Adsorbed layer on the rectangular lattice, with a hard core, V₂, V₃ and V₅

The infinite rectangular lattice consists of the integer points (x, y), with metric R² = x² + 2y². Each site has an occupation n = 0 or 1, and H = Σ V nᵢnⱼ, counting each pair once, with couplings labelled by symmetry class. No two particles may form a pair of class 1. The particles model adatoms on the hollow sites of an fcc(110) face, ignoring any lower symmetry of the substrate.

class | R² | example | pairs per site
1 | 1 | (0,0) to (1,0) | 1
2 | 2 | (0,0) to (0,1) | 1
3 | 3 | (0,0) to (1,1) | 2
5 | 6 | (0,0) to (2,1) | 2

Bound the least energy per site E₀ at each coverage θ from 0 to close packing, for (V₂, V₃, V₅) = (−5, 4, 2), (10, 3, −1), (20, 21, 7), (6, 2, −3) and (12, 7, 1).

With spatial averages θ = ⟨n⟩ and P = ⟨nᵢnⱼ⟩, the energy per site is E = V₂P₂ + 2V₃P₃ + 2V₅P₅. An inequality that holds in every state of a small cluster can be averaged over all the cluster's symmetry images. That makes it a linear constraint on these moments in any configuration, periodic or not. Below, a, b, c, … are the values on a cluster's sites, in order, and brackets give the classes of their pairs. Coexisting domains of two structures attain the chord between their points (θ, E). Kanamori's method proves a chord to be E₀ by writing E minus the chord as a sum of nonnegative terms.

For (−5, 4, 2), E = −5P₂ + 8P₃ + 4P₅. A search of periodic cells suggests these structures, with moments (θ, P₂, P₃, P₅):
I: the empty lattice; (0, 0, 0, 0); E = 0
II: particles only where x ≡ 0 mod 3 (3-site cell); (1/3, 1/3, 0, 0); E = −5/3
III: particles only where x ≡ 0 mod 2 (2-site cell); (1/2, 1/2, 0, 1/2); E = −1/2

On the pair a (0,0), b (0,1) [in class 2], L₁ = ⟨b(1−a)⟩ = θ − P₂ ≥ 0.
Chord I–II is exact, as E + 5θ = 5L₁ + 8P₃ + 4P₅ ≥ 0.
On the triangle a (0,0), b (1,0), c (2,1) [ab excluded; bc in class 3; ac in 5], the integer N = a+b+c has ⟨N⟩ = 3θ and ⟨N²⟩ = 3θ + 2P₃ + 2P₅, so (N−1)(N−2) ≥ 0 gives L₂ = 1 − 3θ + P₃ + P₅ ≥ 0.
Chord II–III is exact, as E − (7θ − 4) = 5L₁ + 4L₂ + 4P₃ ≥ 0.
On (0,0), (1,0) [excluded], L₃ = ⟨(1−a)(1−b)⟩ = 1 − 2θ ≥ 0.
Also 1/2 − θ = (1/2)L₃, so III is close-packed.

So at chemical potential μ the ground state has θ = 1/3 for −5 < μ < 7. A linear program at fixed θ also bounds E₀, starting from the range that the one-site moment leaves each term alone (Fréchet's inequalities). The table gives its bound at the θ of II and III as larger clusters are admitted, and the worst gap there, relative to |E| = 5/3 of II.

θ | 1/3 | 1/2 | gap
each term alone (Fréchet) | −5/3 | −5/2 | 120%
plus L on ≤ 2 sites | −5/3 | −5/2 | 120%
plus L on ≤ 3 sites | −5/3 | −1/2 | 0

For (10, 3, −1), E = 10P₂ + 6P₃ − 2P₅. The candidates are:
I: θ = 0, E = 0
IV: particles only where x + 2y ≡ 0 mod 4 (4-site cell); (1/4, 0, 0, 1/4); E = −1/2
V: particles only where x + y ≡ 0 mod 2 (2-site cell); (1/2, 0, 1/2, 0); E = 3

On the sites of L₂, (a+b−c)(a+b−c−1) ≥ 0 gives L₄ = θ − P₃ − P₅ ≥ 0.
Chord I–IV is exact, as E + 2θ = 2L₄ + 10P₂ + 8P₃ ≥ 0.
On the rectangle a (0,0), b (1,0), c (0,1), d (1,1) [ab, cd excluded; ac, bd in 2; ad, bc in 3], N = a+b+c+d has ⟨N⟩ = 4θ and ⟨N²⟩ = 4θ + 4P₂ + 4P₃, so (N−1)(N−2) ≥ 0 gives L₅ = 1 − 4θ + 2P₂ + 2P₃ ≥ 0.
Chord IV–V is exact, as E − (14θ − 4) = 2L₄ + 4L₅ + 2P₂ ≥ 0.
So θ = 1/4 for −2 < μ < 14. At θ = 1/2 the linear program's bound, with Fréchet's inequalities always kept, drops from 3 to 2 without L₄ and −1 without L₅. No other single L matters there.

For (20, 21, 7), E = 20P₂ + 42P₃ + 14P₅. The candidates are:
I: θ = 0, E = 0
VI: particles only where 2x + y ≡ 0 mod 4 (4-site cell); (1/4, 0, 0, 0); E = 0
III: θ = 1/2, E = 17

Chord I–VI is exact, as E = 20P₂ + 42P₃ + 14P₅ ≥ 0.
On the parallelogram a (−1,0), b (0,0), c (0,1), d (1,1) [ab, cd excluded; bc in 2; ac, bd in 3; ad in 5], N = a+b+c+d has ⟨N⟩ = 4θ and ⟨N²⟩ = 4θ + 2P₂ + 4P₃ + 2P₅, so (N−1)(N−2) ≥ 0 gives L₆ = 1 − 4θ + P₂ + 2P₃ + P₅ ≥ 0.
Chord VI–III is exact, as E − (68θ − 17) = 3L₅ + 14L₆ + 8P₃ ≥ 0.
So θ = 1/4 for 0 < μ < 68.

For (6, 2, −3), E = 6P₂ + 4P₃ − 6P₅. The candidates are:
I: θ = 0, E = 0
IV: θ = 1/4, E = −3/2
III: θ = 1/2, E = 0

Chord I–IV is exact, as E + 6θ = 6L₄ + 6P₂ + 10P₃ ≥ 0.
Chord IV–III is exact, as E − (6θ − 3) = 6L₄ + 3L₅ + 4P₃ ≥ 0.
So θ = 1/4 for −6 < μ < 6.

For (12, 7, 1), E = 12P₂ + 14P₃ + 2P₅. The candidates are:
I: θ = 0, E = 0
VI: θ = 1/4, E = 0
V: θ = 1/2, E = 7

Chord I–VI is exact, as E = 12P₂ + 14P₃ + 2P₅ ≥ 0.
Chord VI–V is exact, as E − (28θ − 7) = 5L₅ + 2L₆ ≥ 0.
So θ = 1/4 for 0 < μ < 28.

The searches whose results were kept took 0.7 s.